Blume–Capel model on the triangular lattice, with J₁, J₃, h and D

The infinite triangular lattice consists of the integer points (x, y), with metric R² = x² + xy + y². Each site has a spin S = 0 or ±1, and H = Σ J SᵢSⱼ + Σ D Sᵢ² − Σ h Sᵢ, counting each pair once, with couplings labelled by symmetry class.

class | R² | example | pairs per site
1 | 1 | (0,0) to (1,0) | 3
3 | 4 | (0,0) to (2,0) | 3

Bound the ground-state energy per site, E₀, for (J₁, J₃, h, D) = (3, 1, 23, 4), (3, 1, 12, 6), (4, −1, 1, 4), (3, −1, 7, 5), (5, −2, 29, 7), (−5, 5, 15, 2) and (−5, 3, 1, −1).

With spatial averages M = ⟨S⟩, Q = ⟨S²⟩ and C = ⟨SᵢSⱼ⟩, the energy per site is E = 3J₁C₁ + 3J₃C₃ − hM + DQ. An inequality that holds in every state of a small cluster can be averaged over all the cluster's symmetry images. That makes it a linear constraint on these moments in any configuration, periodic or not. Below, a, b, c, … are the values on a cluster's sites, in order, and brackets give the classes of their pairs. Each step adds a constraint that the last optimum violates, and minimizes E again. The steps were picked from a wider search, with the final certificate known.

For (3, 1, 23, 4), E = −23M + 4Q + 9C₁ + 3C₃. Term by term, E ≥ −35 at the moments (M, Q, C₁, C₃) = (1, 0, −1, −1).
On the site a (0,0), the integer N = a has ⟨N⟩ = M and ⟨N²⟩ = Q, so N(N−1) ≥ 0 gives L₁ = −M + Q ≥ 0. It was −1 at the last optimum; now linear programming gives E ≥ −31 at (1, 1, −1, −1).
On (0,0), (1,0) [in class 1], (a+b−1)(a+b−2) ≥ 0 gives L₂ = 1 − 3M + Q + C₁ ≥ 0. It was −2; now E ≥ −47/3 at (1/3, 1, −1, −1).
On the sites of L₂, (a+b)(a+b−1) ≥ 0 gives L₃ = −M + Q + C₁ ≥ 0. It was −1/3; now E ≥ −15 at (1/2, 1, −1/2, −1).
On (0,0), (2,0) [in class 3], (a+b−1)(a+b−2) ≥ 0 gives L₄ = 1 − 3M + Q + C₃ ≥ 0. It was −1/2; now E ≥ −27/2 at (1/2, 1, −1/2, −1/2).
On the sites of L₂, −a − b + ab ≥ −1 in all 3² states, so L₅ = 1 − 2M + C₁ ≥ 0. It was −1/2; now E ≥ −41/4 at (1/4, 3/4, −1/2, −1).
On the sites of L₄, −a − b + ab ≥ −1 in all 3² states, so L₆ = 1 − 2M + C₃ ≥ 0. It was −1/2; now E ≥ −19/2 at (1/2, 1/2, 0, 0).
On the equilateral triangle a (0,0), b (1,0), c (0,1) [all pairs in class 1], (a+b+c−1)(a+b+c−2) ≥ 0 gives L₇ = 2 − 9M + 3Q + 6C₁ ≥ 0. It was −1; now E ≥ −26/3 at (2/3, 2/3, 1/3, 1/3).
The certificate is E + 26/3 = (3/2)L₁ + 4L₅ + 3L₆ + (5/6)L₇, in which no term is negative. From above, a search of periodic cells suggests S = 0 where x − y ≡ 0 mod 3; otherwise S = +1 (3-site √3×√3 cell). Per cell SᵢSⱼ sums to 3 over 9 and 3 over 9 pairs, which matches the optimum, so E₀ = −26/3.
Relative to the ordering energy (a uniformly random configuration’s energy minus this one’s), 8/3 + 26/3 = 34/3, the gap went 232%, 197%, 62%, 56%, 43%, 14%, 7.4%, 0, and dropping one constraint reopens it to 4.9% (L₅), 8.8% (L₆) or 7.4% (L₇). Dropping just L₁ costs nothing. For general couplings the multipliers are (h + D − 6J₁ − 6J₃)/2 on L₁, h − 3J₁ − 6J₃ − D on L₅, 3J₃ on L₆ and (6J₁ + 6J₃ − h + D)/6 on L₇. Varying h alone, the proof holds for 20 ≤ h ≤ 28. Below 20 the structure is beaten by S = −1 where x − y ≡ 0 mod 3; otherwise S = +1 (3-site √3×√3 cell), with moments (1/3, 1, −1/3, −1/3). Above 28 it is beaten by S = +1 everywhere, with moments (1, 1, 1, 1).

For (3, 1, 12, 6), E = −12M + 6Q + 9C₁ + 3C₃. With L₁ to L₇, E ≥ −5 at (0, 2/3, −2/3, −1).
On the sites of L₄, (a+b)(a+b−1) ≥ 0 gives L₈ = −M + Q + C₃ ≥ 0. It was −1/3, but (−1/6, 5/6, −1, −1) still reaches −5.
On the sites of L₇, (a+b+c)(a+b+c−1) ≥ 0 gives L₉ = −M + Q + 2C₁ ≥ 0. It was −1; now E ≥ −5/2 at (1/3, 2/3, −1/6, −1/3).
On (0,0), (2,0), (0,2) [all pairs in class 3], (a+b+c)(a+b+c−1) ≥ 0 gives L₁₀ = −M + Q + 2C₃ ≥ 0. It was −1/3; now E ≥ −2 at (1/3, 1/3, 0, 0).
The certificate is E + 2 = L₇ + (3/2)L₉ + (3/2)L₁₀. Take S = −1 where x − y ≡ 0 mod 3; otherwise S = +1 (3-site √3×√3 cell). Per cell SᵢSⱼ sums to −3 over 9 and −3 over 9 pairs, and the moments are (1/3, 1, −1/3, −1/3), so E₀ = −2.
Relative to the ordering energy, 4 + 2 = 6, the gap went 50%, 50%, 8.3%, 0, and dropping one constraint reopens it to 17% (L₇), 25% (L₉) or 8.3% (L₁₀). The simpler choice of S = 0 everywhere has moments (0, 0, 0, 0), so the certificate's nonzero term is L₇ = 2, and it lies 2 above the lower bound.

For (4, −1, 1, 4), E = −M + 4Q + 12C₁ − 3C₃. With L₁ to L₁₀, E ≥ −10 at (−1, 1, −1, 1).
On the sites of L₇, (a+b+c)(a+b+c+1) ≥ 0 gives L₁₁ = M + Q + 2C₁ ≥ 0. It was −2; now E ≥ −5 at (0, 1, −1/2, 1).
On the sites of L₇, ab + ac + bc ≥ −1 in all 3³ states, so L₁₂ = 1 + 3C₁ ≥ 0. It was −1/2; now E ≥ −13/3 at (0, 2/3, −1/3, 1).
On the sites of L₄, (a−b)(a−b−1) ≥ 0 gives L₁₃ = Q − C₃ ≥ 0. It was −1/3; now E ≥ −10/3 at (1/3, 1, −1/3, 1).
On a (1,−1), b (0,0), c (1,0), d (2,0), e (0,1) [ab, ac, bc, be, cd, ce in class 1; ad, ae, de in a further class 2, with R² = 3; bd in 3], N = 2a+3b+2c−d+2e has ⟨N⟩ = 8M and ⟨N²⟩ = 22Q + 48C₁ − 6C₃, so N(N−1) ≥ 0 gives L₁₄ = −4M + 11Q + 24C₁ − 3C₃ ≥ 0. It was −4/3; now E ≥ −3 at (0, 1, −1/3, 1).
The certificate is E + 3 = 2L₁₂ + (5/4)L₁₃ + (1/4)L₁₄ + (1 − C₃). Take S = −1 where y ≡ 0 mod 2; otherwise S = +1 (2-site cell). Per cell SᵢSⱼ sums to −2 over 6 and 6 over 6 pairs, which matches the optimum, so E₀ = −3.
Relative to the ordering energy, 8/3 + 3 = 17/3, the gap went 124%, 35%, 24%, 5.9%, 0, and dropping one constraint reopens it to 4.4% (L₁₂), 2.0% (L₁₃) or 5.9% (L₁₄). As Q = 1 + L₁₃ − (1 − C₃), and Q ≤ 1 always, any configuration within ε of E₀ has 1 − ε ≤ Q ≤ 1.

For (3, −1, 7, 5), E = −7M + 5Q + 9C₁ − 3C₃. With L₁ to L₁₄, E ≥ −3 at (10/27, 26/27, −7/27, 26/27).
On the sites of L₁₄, N = 2a+3b+2c−d+2e has ⟨N⟩ = 8M and ⟨N²⟩ = 22Q + 48C₁ − 6C₃, so (N−2)(N−3) ≥ 0 gives L₁₅ = 3 − 20M + 11Q + 24C₁ − 3C₃ ≥ 0. It was −79/27; now E ≥ −65/32 at (3/16, 1, −29/96, 1).
On a (1,−1), b (0,0), c (1,0), d (2,0), e (0,1), add these lines, whose means follow the arrows:
  d − 2(a + c + e) − 3b → −8M
  2b² → 2Q
  3(ab + bc + be) + 2(ac + ce) − cd → 12C₁
  −2bd → −2C₃
  2ae − (ad + de) → 0, in class 2
Over 3⁵ states the least sum is −4, so L₁₆ = 2 − 4M + Q + 6C₁ − C₃ ≥ 0. It was −9/16; now E ≥ −7/4 at (1/2, 7/8, 0, 7/8).
The certificate is E + 7/4 = (7/4)L₁₃ + (1/4)L₁₅ + (1/2)L₁₆. Take S = −1 at (0,0); S = 0 at (1,0); otherwise S = +1, with periods (2,0), (0,2) (4-site 2×2 cell). Per cell SᵢSⱼ sums to −2 over 12 and 9 over 12 pairs, and the moments are (1/4, 3/4, −1/6, 3/4), so E₀ = −7/4.
Relative to the ordering energy, 10/3 + 7/4 = 61/12, the gap went 25%, 5.5%, 0, and dropping one constraint reopens it to 20% (L₁₃), 9.3% (L₁₅) or 5.5% (L₁₆). The simpler choice of S = −1 where y ≡ 0 mod 2; otherwise S = +1 (2-site cell) has moments (0, 1, −1/3, 1), so the certificate's nonzero term is L₁₅ = 3, and it lies (1/4)·3 = 3/4 above the lower bound.

For (5, −2, 29, 7), E = −29M + 7Q + 15C₁ − 6C₃. With L₁ to L₁₆, E ≥ −41/3 at (2/3, 2/3, 1/3, 2/3).
On a (0,0), b (1,0), c (2,0), d (0,1), e (1,1), add:
  −5(a + c) − 10(b + d + e) → −40M
  3(a² + c²) + 2(b² + d² + e²) → 12Q
  4(ad + bd + be + ce + de) + 2(ab + bc) → 24C₁
  −4ac → −4C₃
Over 3⁵ states the least sum is −12, so L₁₇ = 3 − 10M + 3Q + 6C₁ − C₃ ≥ 0. It was −1/3; now E ≥ −27/2 at (3/4, 3/4, 1/2, 3/4).
The certificate is E + 27/2 = 12L₅ + (11/2)L₁₃ + (1/2)L₁₇. Take S = −1 at (0,0); otherwise S = +1, with periods (2,0), (0,2) (4-site 2×2 cell). Per cell SᵢSⱼ sums to 0 over 12 and 12 over 12 pairs, and the moments are (1/2, 1, 0, 1), so E₀ = −27/2.
Relative to the ordering energy, 14/3 + 27/2 = 109/6, the gap went 0.92%, 0, and dropping one constraint reopens it to 8.3% (L₅), 6.1% (L₁₃) or 0.92% (L₁₇). The simpler choice of S = +1 everywhere has moments (1, 1, 1, 1), so the certificate's nonzero term is L₁₇ = 1, and it lies (1/2)·1 = 1/2 above the lower bound.

For (−5, 5, 15, 2), E = −15M + 2Q − 15C₁ + 15C₃. With L₁ to L₁₇, E ≥ −23 at (1/3, 1, 1, −1/3).
On (0,0), (1,0), (2,0) [ab, bc in 1; ac in 3], (a−b+c)(a−b+c−1) ≥ 0 gives L₁₈ = −M + 3Q − 4C₁ + 2C₃ ≥ 0. It was −2; now E ≥ −31/2 at (1/3, 1, 1/2, −1/3).
On a (0,0), b (1,0), c (2,0), d (−1,1), e (0,1), f (0,2), add:
  2b + e − d − 3(a + c) − 4f → −8M
  −(be + de + ef) − 3(ab + bc) → −9C₁
  3(ac + af + cf) → 9C₃
  bd + df − 2bf → 0, in class 2
Over 3⁶ states the least sum is −8, so L₁₉ = 8 − 8M − 9C₁ + 9C₃ ≥ 0. It was −13/6; now E ≥ −13 at (1, 1, 1, 1).
The certificate is E + 13 = (19/14)L₁ + (3/7)L₆ + (3/14)L₁₈ + (11/7)L₁₉. Take S = +1 everywhere. Per cell SᵢSⱼ sums to 3 over 3 and 3 over 3 pairs, which matches the optimum, so E₀ = −13.
Relative to the ordering energy, 4/3 + 13 = 43/3, the gap went 70%, 17%, 0, and dropping one constraint reopens it to 2.3% (L₁₈) or 17% (L₁₉). Dropping just L₁ or L₆ costs nothing. As M = 1 − (27/14)L₁ + (9/7)L₆ + (9/14)L₁₈ − (2/7)L₁₉, and M ≤ 1 always, any configuration within ε of E₀ has 1 − (27/19)ε ≤ M ≤ 1.

For (−5, 3, 1, −1), E = −M − Q − 15C₁ + 9C₃. With L₁ to L₁₉, E ≥ −33/2 at (−1, 1, 1/2, −1).
On the sites of L₁₈, −ab + ac − bc ≥ −1 in all 3³ states, so L₂₀ = 1 − 2C₁ + C₃ ≥ 0. It was −1; now E ≥ −214/23 at (5/23, 1, 7/23, −9/23).
On the sites of L₁₀, ab + ac + bc ≥ −1 in all 3³ states, so L₂₁ = 1 + 3C₃ ≥ 0. It was −4/23; now E ≥ −37/4 at (1/4, 1, 1/3, −1/3).
On a (0,0), b (1,0), c (2,0), d (0,1), e (1,1), f (2,1), g (0,2), k (1,2), l (2,2), add:
  b + d + f + k − 3(a + l) − 4(c + g) → −10M
  bd + fk − (bc + cf + dg + gk) − 2(ab + ad + be + de + ef + ek + fl + kl) → −18C₁
  4cg + 3(ac + ag + cl + gl) + bk + df → 18C₃
  ae + bf + dk + el − (bg + cd + ck + fg) → 0, in class 2
Over 3⁹ states the least sum is −14, so L₂₂ = 7 − 5M − 9C₁ + 9C₃ ≥ 0. It was −1/4; now E ≥ −46/5 at (1/5, 1, 1/3, −1/3).
The certificate is E + 46/5 = (33/5)L₂₀ + (1/5)L₂₁ + (1/5)L₂₂ + (1 − Q). Take S = −1 where 2x − 3y ≡ 0, 1, 3, 5, 6, 8, 17 mod 19; otherwise S = +1 (19-site √19×√19 cell). Per cell SᵢSⱼ sums to 21 over 57 and −15 over 57 pairs, and the moments are (5/19, 1, 7/19, −5/19), so −46/5 ≤ E₀ ≤ −174/19. The gap, (1/5)·(4/19) = 4/95, comes from L₂₁ = 4/19. The search did not close it.
Relative to the ordering energy, −2/3 + 174/19 = 484/57, the gap went 86%, 1.7%, 1.1%, 0.50%, and dropping one constraint widens it to 75% (L₂₀), 1.4% (L₂₁) or 1.1% (L₂₂). The simpler choice of S = −1 where y ≡ 0, 1 mod 4; otherwise S = +1 (4-site cell) has moments (0, 1, 1/3, −1/3), so the certificate's nonzero term is L₂₂ = 1, and it lies (1/5)·1 = 1/5 above the lower bound.

The searches whose results were kept took 1 s.